Gap of a frustration-free condensate with 5 modes

N bosons with annihilators a, b, c, d, e have the Hamiltonian H/N, where H = B₁†B₁ + 2B₂†B₂ + 2B₃†B₃ + B₄†B₄ + B₅†B₅ + B₆†B₆ + 2B₇†B₇ and
B₁ = a² − ab
B₂ = ab − b²
B₃ = ac − bc
B₄ = ad − bd
B₅ = ae − be
B₆ = ae − cd
B₇ = be − cd
Bound the least nonzero level Δ as N → ∞.

All bounds are rounded outwards (lower ones down, upper ones up). The percentage width comes from the printed bounds.

H is a sum of positive terms hᵢⱼ, one for each pair of particles. On monomials in the creation operators it acts by differentiation, and is an integer matrix. It conserves n(c) − n(d) and n(c) + n(e). Two particles: H = [[2,−1,0], [−2,3,−4], [0,−2,4]] on a²,ab,b²; H = [[2,−2], [−2,2]] on ac,bc; H = [[1,−1], [−1,1]] on ad,bd; H = [[2,−1,−1], [−1,3,−2], [−1,−2,3]] on ae,be,cd; and H = 0 on any other pair. So a pair term has norm at most 6.562.

Upper bounds. A condensate φ on which every B vanishes has zero energy. Move one boson to an eigenvector of the weighted sum of ∇B∇Bᵀ/|φ|². That state is an eigenstate of H/N up to an error of order 1/√N, so each nonzero eigenvalue x is at least Δ. A search for condensates with low x gave these examples. By amplitudes a:b:c:d:e,
0:0:0:0:1 has [[2,−1,0,0,0], [−1,3,0,0,0], [0,0,0,0,0], [0,0,0,0,0], [0,0,0,0,0]], x³(x² − 5x + 5) = 0, so Δ ≤ (5 − √5)/2 ≤ 1.38197.
1:1:0:0:0 has [[3,−3,0,0,0], [−3,3,0,0,0], [0,0,0,0,0], [0,0,0,0,0], [0,0,0,0,3]]/2, x³(2x − 3)(x − 3) = 0, so Δ ≤ 3/2.
0:0:1:0:6 has [[74,−38,0,−6,0], [−38,110,0,−12,0], [0,0,0,0,0], [−6,−12,0,3,0], [0,0,0,0,0]]/37, x³(1369x² − 6919x + 7068) = 0, so Δ ≤ 1.422.
0:0:0:1:6 has [[73,−37,−6,0,0], [−37,109,−12,0,0], [−6,−12,3,0,0], [0,0,0,0,0], [0,0,0,0,0]]/37, x³(1369x² − 6845x + 6954) = 0, so Δ ≤ 1.419.
6:6:1:0:0 has [[110,−110,0,0,0], [−110,110,0,0,0], [0,0,0,0,0], [0,0,0,3,−18], [0,0,0,−18,108]]/73, x³(73x − 111)(73x − 220) = 0, so Δ ≤ 111/73.
6:6:0:1:0 has [[109,−109,0,0,0], [−109,109,0,0,0], [0,0,3,0,−18], [0,0,0,0,0], [0,0,−18,0,108]]/73, x³(73x − 111)(73x − 218) = 0, so Δ ≤ 111/73.

Lower bounds. H² sums products of pair terms that coincide (≥ 0), share one particle (T) or are disjoint (R ≥ 0). If T + tR ≥ κH for n particles and some fixed t, averaging over the n-subsets of N particles gives T + tR(n − 3)/(N − 3) ≥ κH(N − 2)/(n − 2). For large N the left side is at most H², so Δ ≥ κ/(n − 2). For n = 3, κ is the least generalized eigenvalue away from the zero mode. On the classes of connected states on which H acts:
a³,a²b,ab²,b³: H = [[6,−2,0,0], [−6,8,−6,0], [0,−6,10,−12], [0,0,−4,12]], T = [[30,−18,8,0], [−54,68,−70,60], [24,−70,122,−180], [0,20,−60,120]], 3κ³ − 66κ² + 399κ − 640 = 0, κ = 2.566
a²c,abc,b²c: H = [[6,−3,0], [−6,7,−8], [0,−4,8]], T = [[32,−26,20], [−52,64,−76], [20,−38,56]], 3κ² − 37κ + 87 = 0, κ = (37 − 5√13)/6
a²d,abd,b²d: H = [[4,−2,0], [−4,5,−6], [0,−3,6]], T = [[14,−11,8], [−22,28,−34], [8,−17,26]], 6κ² − 47κ + 75 = 0, κ = (47 − √409)/12
a²e,abe,acd,b²e,bcd: H = [[6,−2,−1,0,0], [−4,8,−2,−6,−1], [−2,−2,6,0,−3], [0,−3,0,10,−2], [0,−1,−3,−4,6]], T = [[28,−18,−5,8,5], [−36,56,−10,−70,7], [−10,−10,27,24,−24], [8,−35,12,74,−18], [10,7,−24,−36,30]], 307κ⁴ − 5971κ³ + 38080κ² − 90915κ + 67203 = 0, κ = 1.361
ac²,bc²: H = [[4,−4], [−4,4]], T = [[16,−16], [−16,16]], κ = 4
ace,bce,c²d: H = [[4,−3,−2], [−3,5,−4], [−1,−2,6]], T = [[13,−12,−2], [−12,20,−16], [−1,−8,18]], (11κ − 29)(κ − 4) = 0, κ = 29/11
ad²,bd²: H = [[2,−2], [−2,2]], T = [[4,−4], [−4,4]], κ = 2
ade,bde,cd²: H = [[3,−2,−2], [−2,4,−4], [−1,−2,6]], T = [[7,−5,−4], [−5,12,−14], [−2,−7,18]], 8κ² − 44κ + 59 = 0, κ = (11 − √3)/4
ae²,be²,cde: H = [[4,−2,−1], [−2,6,−2], [−2,−4,3]], T = [[10,−10,0], [−10,20,−5], [0,−10,5]], κ² − 5κ + 5 = 0, κ = (5 − √5)/2
So Δ ≥ 1.36.
For n = 4, t = 1, κ is the least generalized eigenvalue away from the zero mode. On the worst classes of connected states on which H acts:
a³e,a²be,a²cd,ab²e,abcd,b³e,b²cd: H = [[12,−3,−1,0,0,0,0], [−9,15,−2,−8,−1,0,0], [−3,−2,11,0,−4,0,0], [0,−8,0,18,−2,−15,−1], [0,−2,−8,−4,12,0,−10], [0,0,0,−5,0,21,−2], [0,0,0,−1,−5,−6,13]], T + R = [[138,−66,−14,20,7,0,0], [−198,252,−24,−216,0,108,18], [−42,−24,120,32,−75,0,36], [60,−216,32,376,−36,−486,22], [42,0,−150,−72,183,120,−198], [0,36,0,−162,20,414,−52], [0,18,36,22,−99,−156,174]], κ = 2.811
a²e²,abe²,acde,b²e²,bcde,c²d²: H = [[10,−3,−1,0,0,0], [−6,13,−2,−8,−1,0], [−4,−4,8,0,−4,−4], [0,−4,0,16,−2,0], [0,−2,−4,−8,9,−8], [0,0,−1,0,−2,12]], T + R = [[92,−54,−9,20,7,4], [−108,170,−21,−184,5,16], [−36,−42,66,64,−43,−36], [20,−92,16,224,−35,16], [28,10,−43,−140,93,−108], [4,8,−9,16,−27,108]], κ = 3.381
ad³,bd³: H = [[3,−3], [−3,3]], T + R = [[12,−12], [−12,12]], κ = 4
ade²,bde²,cd²e: H = [[5,−3,−2], [−3,7,−4], [−2,−4,6]], T + R = [[24,−20,−4], [−20,44,−24], [−4,−24,28]], (κ − 4)(13κ − 82) = 0, κ = 4
ae³,be³,cde²: H = [[6,−3,−1], [−3,9,−2], [−3,−6,3]], T + R = [[30,−30,0], [−30,60,−10], [0,−30,10]], κ² − 10κ + 20 = 0, κ = 5 − √5
So Δ ≥ 1.38196.

Lower bounds on Δ as n grows. Knabe's version uses only the n-particle gap ε and the pair term's norm, and the other columns are κ/(n − 2):
n | largest matrix | gap ε of H ≥ | Knabe (ε − 6.562)/(n − 2) | t = 0 | t = 1 | t = 100 | seconds
3 | 5 | 4 | none | 1.361 | 1.361 | 1.361 | 0.07
4 | 7 | 6 | none | 1.38196 | 1.38196 | 1.38196 | 0.1
5 | 9 | 8 | 0.479 | 1.38196 | 1.38196 | 1.38196 | 0.2
7 | 15 | 10.82 | 0.8516 | 1.38196 | 1.38196 | 1.38196 | 0.3
10 | 26 | 15 | 1.05 | 1.38196 | 1.38196 | 1.38196 | 0.8
15 | 51 | 21.93 | 1.18 | 1.38196 | 1.38196 | 1.38196 | 2

So 1.38196 ≤ Δ ≤ 1.38197, a width of under 0.001% of the upper bound. A worst state (uncertified) at n = 15, t = 100 has mean composition 4:1:1:1:93%, against 0:0:0:0:100% for the best condensate above.